Lower bounds from smaller clusters, for charges (−1, +2, +2, −1, −1) of masses (10, 3, 1.5, 1, 1) in a plane

Five point charges move in a continuous plane, with H = Σ pᵢ²/2mᵢ + Σᵢ<ⱼ qᵢqⱼ/rᵢⱼ and ħ = 1. Particles 1 to 5 have charges −1, +2, +2, −1, −1 and masses 10, 3, 1.5, 1, 1. E is the bottom of the spectrum, at zero total momentum, with identical particles symmetric in space. Labels such as 12 name groups of particles. Bound E by splitting H.

Bounds are rounded outwards (lower ones down, upper ones up), with each ν in the sums over pairs rounded down. Gaps, and percentages of them, come from the printed numbers.

If H is split into pieces, E is at least the sum of their ground energies. An attraction −g/r with kinetic energy νk²/2, where the momentum k is conjugate to the separation, has the ground energy −2g²/ν. An isolated pair has ν = 1/mᵢ + 1/mⱼ:
attracting pairs | g | ν | energy alone
12 | 2 | 13/30 | −18.46
13 | 2 | 23/30 | −10.43
24, 25 | 2 | 4/3 | −6
34, 35 | 2 | 5/3 | −4.8

Drop the repulsions (14, 15, 23, 45) and divide each particle's kinetic energy equally among its attractions. Rounded down, the pairs get ν₁₂ = 0.1611; ν₁₃ = 0.2722; ν₂₄ = ν₂₅ = 11/18; ν₃₄ = ν₃₅ = 13/18, so E ≥ −2[4/0.1611 + 4/0.2722 + 2 × 4/(11/18) + 2 × 4/(13/18)] ≥ −127.385. Better, particle 1 gives all to 12; 2 gives all to 12; 3 gives 0.8 to 13, 0.1 to 34 and 0.1 to 35; 4 gives 0.53 to 24 and 0.47 to 34; 5 gives 0.53 to 25 and 0.47 to 35. Then ν₁₂ = 13/30; ν₁₃ = 8/15; ν₂₄ = ν₂₅ = 0.53; ν₃₄ = ν₃₅ = 0.5366, and E ≥ −2[4/(13/30) + 4/(8/15) + 2 × 4/0.53 + 2 × 4/0.5366] ≥ −93.468.

At zero total momentum p₁ can be eliminated, and any combination Σcₙpₙ with cⱼ − cᵢ = 1 (and c₁ = 0) is conjugate to the separation of i and j. A semidefinite program picks
k₁₂ = p₂ + 0.218p₃ + 0.408p₄ + 0.408p₅, ν₁₂ = 0.391
k₁₃ = 0.104p₂ + p₃ + 0.299p₄ + 0.299p₅, ν₁₃ = 0.567
k₂₄ = −0.145p₂ + 0.101p₃ + 0.855p₄ + 0.016p₅, ν₂₄ = 0.79
k₂₅ = −0.145p₂ + 0.101p₃ + 0.016p₄ + 0.855p₅, ν₂₅ = 0.79
k₃₄ = 0.04p₂ − 0.311p₃ + 0.689p₄ − 0.032p₅, ν₃₄ = 0.851
k₃₅ = 0.04p₂ − 0.311p₃ − 0.032p₄ + 0.689p₅, ν₃₅ = 0.851
To three decimals, Σνk² is 0.433p₂² + 0.766p₃² + 1.098p₄² + 1.098p₅² + 0.2p₂·p₃ + 0.2p₂·p₄ + 0.2p₂·p₅ + 0.2p₃·p₄ + 0.2p₃·p₅ + 0.2p₄·p₅, and twice the kinetic energy is 0.433p₂² + 0.767p₃² + 1.1p₄² + 1.1p₅² + 0.2p₂·p₃ + 0.2p₂·p₄ + 0.2p₂·p₅ + 0.2p₃·p₄ + 0.2p₃·p₅ + 0.2p₄·p₅. Unrounded, the latter minus the former is positive semidefinite. So E ≥ −2[4/0.391 + 4/0.567 + 2 × 4/0.79 + 2 × 4/0.851] ≥ −73.625.

A triple can also keep part of a repulsion. Each takes a positive part of the kinetic form, which fixes its three ν (rounded here, with their shares of the isolated values; the rest of each is spent in triples that lack that pair). Its energy is at least inf (hφ)/φ for its Hamiltonian h and any φ > 0 (Barta). Here log φ is a polynomial of 255 terms in compactified distances, and Bernstein expansions verify the infimum. With optimized shares:
123: potential −1.16/r₁₂ − 1.8/r₁₃ + 1.8/r₂₃, with ν₁₂ = 0.2340 (54%), ν₁₃ = 0.5480 (71%), ν₂₃ = 0.4546 (45%). Its pair 13 alone would have −11.82, and the triple is above −12.0052.
124 (and likewise 125): potential −0.42/r₁₂ − 0.98/r₂₄ + 0.84/r₁₄, with ν₁₂ = 0.09610 (22%), ν₂₄ = 0.45741 (34%), ν₁₄ = 0.17233 (16%). Its pair 24 alone would have −4.199, and the triple is above −4.2765.
245: potential −0.02/r₂₄ − 0.02/r₂₅ + 0.02/r₄₅, with ν₂₄ = 0.009767 (0.73%), ν₂₅ = 0.009767 (0.73%), ν₄₅ = 0.006804 (0.34%). Its pair 24 alone would have −0.0819, and the triple is above −0.0938.
134 (and likewise 135): potential −0.1/r₁₃ − 0.18/r₃₄ + 0.16/r₁₄, with ν₁₃ = 0.04196 (5.5%), ν₃₄ = 0.10703 (6.4%), ν₁₄ = 0.02101 (1.9%). Its pair 34 alone would have −0.6054, and the triple is above −0.6152.
345: potential −0.72/r₃₄ − 0.72/r₃₅ + 0.98/r₄₅, with ν₃₄ = 0.3873 (23%), ν₃₅ = 0.3873 (23%), ν₄₅ = 0.0723 (3.6%). Its pair 34 alone would have −2.677, and the triple is above −2.7055.
234 (and likewise 235): potential −1/r₂₄ − 1.1/r₃₄ + 1.1/r₂₃, with ν₂₄ = 0.6572 (49%), ν₃₄ = 0.7691 (46%), ν₂₃ = 0.0244 (2.4%). Its pair 34 alone would have −3.147, and the triple is above −3.9986.
So E ≥ −12.0052 − 2 × 4.2765 − 0.0938 − 2 × 0.6152 − 2.7055 − 2 × 3.9986 ≥ −32.586.

From above, 300 correlated Gaussians give E ≤ −26.474, in ball arithmetic. Relative to that energy:
pieces | E ≥ | gap | seconds
pairs, equal shares | −127.385 | 381% | –
pairs, tuned shares | −93.468 | 253% | –
pairs, mixed momenta | −73.625 | 178% | 0.03
triples | −32.586 | 23% | 320
Thus −32.586 ≤ E ≤ −26.474, from the row for triples. Triples close 87% of the gap that pairs leave.

The rest is uncertified. The triples' own trial energies add up to −32.089, so up to about 8.1% of their gap comes from bounding them, and the rest from the splitting. With the repulsions dropped, the best triples would give about −70.6. In the Gaussian state the repulsion is 5.88 (14, 15), 8.24 (23) and 2.37 (45), or 35% of the pairs' gap of 47.151. Each triple's mean in that state exceeds its bound. The last column is the loss, relative to |E|, of the best splitting without that triple and its copies.
triple | mean | excess, over all copies | loss without it
123 | −10.7840 | 1.2212 | 25%
124 (×2) | −3.6193 | 1.3144 | 14%
245 | −0.0358 | 0.0580 | under 0.5%
134 (×2) | −0.2093 | 0.8118 | 0.83%
345 | −1.6762 | 1.0293 | 3.9%
234 (×2) | −3.1609 | 1.6754 | 31%

The relaxations' optimal ⟨1/r⟩, beside the Gaussian state's:
pairs | coupling | pairs' optimum | triples' optimum | Gaussians
12 | −2 | 20.5 | 13 | 17.8
13 | −2 | 14.1 | 7.4 | 2.46
14, 15 | +1 | dropped | 2.4 | 2.94
23 | +4 | dropped | 2.4 | 2.06
24, 25 | −2 | 10.1 | 5.3 | 3.20
34, 35 | −2 | 9.40 | 4.8 | 4.03
45 | +1 | dropped | 1.5 | 2.37